The best order of 4 unequal ions in a linear harmonic trap

4 classical particles move on the x axis: 2 of kind A (charge q = 2, trap energy 2x²) and 2 of kind B (charge q = 3, trap energy 0.5x²). A pair at distance r adds qq′/r. Find the order in the ground state, and enclose its energy E₀.

Bounds, including the cost of other orders, are rounded outwards (lower ones down, upper ones up), and the closest rival's energy down and its slack up. Percentages come from the printed bounds.

Clusters first. Write each trap energy as kx²/2. The k total 10, so Lagrange's identity bounds the trap energy below by Σ_pairs kk′r²/20, and each pair can be minimized alone.
pair | number | energy | best r | minimum
AA | 1 | (4/5)r² + 4/r | 1.357 | 4.4208
AB | 4 | (1/5)r² + 6/r | 2.466 | 3.6493
BB | 1 | (1/20)r² + 9/r | 4.481 | 3.0124
So E₀ ≥ 22.03. The sum of a triple's three such pair energies has the minimum (certified as below) AAB 12.206 (×2), BAB 10.331 (×2). Each pair lies in 2 triples, and dividing the total by 2 gives E₀ ≥ 22.53.

In a fixed order each pair energy is convex in x′ − x, so it lies above its tangent at trial positions, a constant force qq′/r². The particles then decouple. With G the net force on one from the others, minimizing kx²/2 − Gx gives E ≥ E_trial − Σ (kx − G)²/(2k) for that whole order. Take BAAB at −2.5, −0.6, 0.6, 2.5. For each later particle, a row gives the distance, the pair energy and the force on that particle.
B₁ | 1.9, 3.1579, 1.662 | 3.1, 1.9355, 0.624 | 5, 1.8, 0.36
A₂ | 1.2, 3.3333, 2.778 | 3.1, 1.9355, 0.624
A₃ | 1.9, 3.1579, 1.662
particle | G | kx | slack
B₁ | −2.646 | −2.5 | 0.0107
A₂ | −1.74 | −2.4 | 0.0545
A₃ | 1.74 | 2.4 | 0.0545
B₄ | 2.646 | 2.5 | 0.0107
The rows' pair energies sum to 6.8934 + 5.2688 + 3.1579, and the trap adds 7.6900. The minimum for BAAB is therefore in [22.87, 23.02].

trial for BAAB | lower | upper | gap/E₀
equal spacing 1.7 from −2.55, matched to the equilibrium | 20.7 | 24.1 | 15%
equilibrium rounded to 0.1 | 22.87 | 23.02 | 0.65%
equilibrium rounded to 0.01 | 22.97999 | 22.98026 | 0.0012%
equilibrium rounded to 0.001 | 22.9801872 | 22.9801950 | 3.4×10⁻⁵%
Measured from the final upper bound, the cluster bounds leave 4.1% and 2.0%.

The closest rival, AABB, taken at −1.1, 0, 1.4, 3.3, has the unbalanced forces −0.176, −0.306, 0.128, 0.054, so it can't go below its energy less its slack, 27.085 − 0.026 = 27.059. Certifying all 4 orders (up to reflection) at their equilibria, in interval arithmetic, took under 0.01 s.
rank | order | spacings | E, at least
1 | BAAB | 1.97, 1.12, 1.97 | 22.9801932
2 | AABB | 1.10, 1.43, 1.91 | 27.07
3 | ABAB | 1.12, 1.19, 1.96 | 29.16
4 | ABBA | 1.05, 1.33, 1.05 | 36.61
The first equilibrium's energy is at most 22.9801933. So 22.9801932 ≤ E₀ ≤ 22.9801933, and the ground state is BAAB. Any inequivalent order costs at least 4.0 more, about 17% of E₀.